Magnetization steps of spins 1/2 on a tube of 6 stacked triangles

All 18 sites have spin s = 1/2. H = Σ J Sᵢ·Sⱼ over 33 bonds:
J = 1 on 1–2, 1–3, 1–4, 2–3, 2–5, 3–6, 4–5, 4–6, 4–7, 5–6, 5–8, 6–9, 7–8, 7–9, 7–10, 8–9, 8–11, 9–12, 10–11, 10–12, 10–13, 11–12, 11–14, 12–15, 13–14, 13–15, 13–16, 14–15, 14–17, 15–18, 16–17, 16–18, 17–18
Bound the lowest energy E(S) of each total spin. With M the total Sᶻ, which M are provably the ground state's in H − hM?

Bounds on E(S) are rounded outwards (lower ones down, upper ones up), and the largest ε is rounded up. Gaps, steps and percentages come from the printed numbers.

The polarized state has E(9) = 33×0.25 = 8.25. A magnon Σ uᵢS⁻ᵢ lowers this by ε if εuᵢ = Σⱼ J sⱼ(uᵢ − uⱼ). Here Σⱼ J sⱼ is 1.5 on {1,2,3,16,17,18} and 2 on {4…15}, which leads to ε(ε − 1/2)(ε − 1)(ε − 3/2)³(ε − 2)²(ε − 5/2)²(ε − 3)²(ε² − 2ε + 1/4)(ε² − 5ε + 11/2)² = 0. The largest ε is the top root of ε² − 5ε + 11/2, just under 3.3661 (2-fold). Magnons are bosons whose hard cores and SᶻSᶻ repulsion (J > 0) only raise the energy, so E(9 − k) ≥ 8.25 − 3.3661k, and ε is the saturation field.

For S = 3, split H − 2M into solvable pieces and their symmetry images, whose minima add up to a lower bound. S(A) sums the spins on the sites A, and a ⊗ b → c gives the sizes of two spins and of their sum. M′ is a piece's own M:
  S₁·S₄ − M′ is least at 1/2 ⊗ 1/2 → 0: −0.75 − 1×0 = −0.75; likewise S₂·S₅, S₃·S₆, S₁₃·S₁₆, S₁₄·S₁₇ and S₁₅·S₁₈
  0.5 S(1,2,3)² − M′ is least at spin 1/2: 0.5×0.75 − 1×(1/2) = −0.125; likewise S(16,17,18)²
  0.25 S(4,5,6)² is least at spin 1/2: 0.25×0.75 = 0.1875; likewise S(13,14,15)²
  0.5 S(4,8)·S(5,7) − 0.5M′ is least at 1 ⊗ 1 → 0: 0.5×(−2) − 0.5×0 = −1 [6 images]
  0.5 S(7,11)·S(8,10) − 0.5M′ is least at 1 ⊗ 1 → 0: 0.5×(−2) − 0.5×0 = −1; likewise S(7,12)·S(9,10) and S(8,12)·S(9,11)
Bonds in several pieces get their full J: 2×0.5 = 1 on 4–5, 4–7, 7–8, 7–10 (and bonds equivalent by symmetry). The pieces' fields total 2×1 = 2 on 1, 2, 3, 16, 17, 18; 1 + 2×0.5 = 2 on 4, 5, 6, 13, 14, 15; 4×0.5 = 2 on 7…12. Subtract the squares' s(s+1) terms, 3.375. The sum is −6×0.75 − 2×0.125 + 2×0.1875 − 6×1 − 3×1 − 3.375 = −16.75, so at M = S, E(S) ≥ −16.75 + 2S.

A moment bound minimizes ⟨H⟩ requiring only ⟨O†O⟩ ≥ 0 for spin polynomials O of a given degree, and that S² acts as S(S+1) in the moments used. From degree 2 it also uses two facts about a sector's lowest state: ⟨[H, Sᵢ·Sⱼ×Sₖ]⟩ = 0, and ⟨[O, [H, O]]⟩ ≥ 0 for O = Σ c Sᵢ·Sⱼ. At S = 3 the sizes are 21 (<0.1 s) and 867 (3 s) moments. Certified bounds on E(S), with the pieces retuned for each S:
S | multiplets | magnons ≥ | pieces ≥ | degree 1 ≥ | degree 2 ≥ | trial ≤
8 | 17 | 4.883 | 4.750 | −5.697 | 4.828 | 4.884
7 | 135 | 1.517 | 1.250 | −8.447 | 1.555 | 1.827
6 | 663 | −1.849 | −2.250 | −10.845 | −1.362 | −0.931
5 | 2244 | −5.215 | −5.750 | −12.895 | −3.884 | −3.294
4 | 5508 | −8.581 | −8.250 | −14.600 | −6.011 | −5.354
3 | 9996 | −11.947 | −10.750 | −15.961 | −7.721 | −7.205
2 | 13,260 | −15.313 | −12.084 | −16.981 | −8.989 | −8.420
1 | 11,934 | −18.679 | −12.417 | −17.661 | −9.786 | −9.306
0 | 4862 | −22.045 | −12.750 | −18.001 | −10.054 | −9.854

Relative to the spectrum's width, about 8.25 + 9.854 = 18.104, the worst gaps to the trial energies are 67% for magnons (at S = 0), 20% for pieces (at S = 2), 58% for degree 1 (at S = 8) and 3.6% for degree 2 (at S = 4).

M = S is lowest wherever its trial energy − hS is below the lower bound − hS′ of every other spin S′. That proves these steps below saturation:
  M = 0 between h = 0 and −9.786 + 9.854 = 0.068
  M = 8 between h = 4.884 − 1.555 = 3.329 and 8.25 − 4.884 = 3.366
The widest of these, at M = 0, spans 2.0% of the saturation field. The table leaves M = 1, 2, 3, 4, 5, 6 and 7 undecided.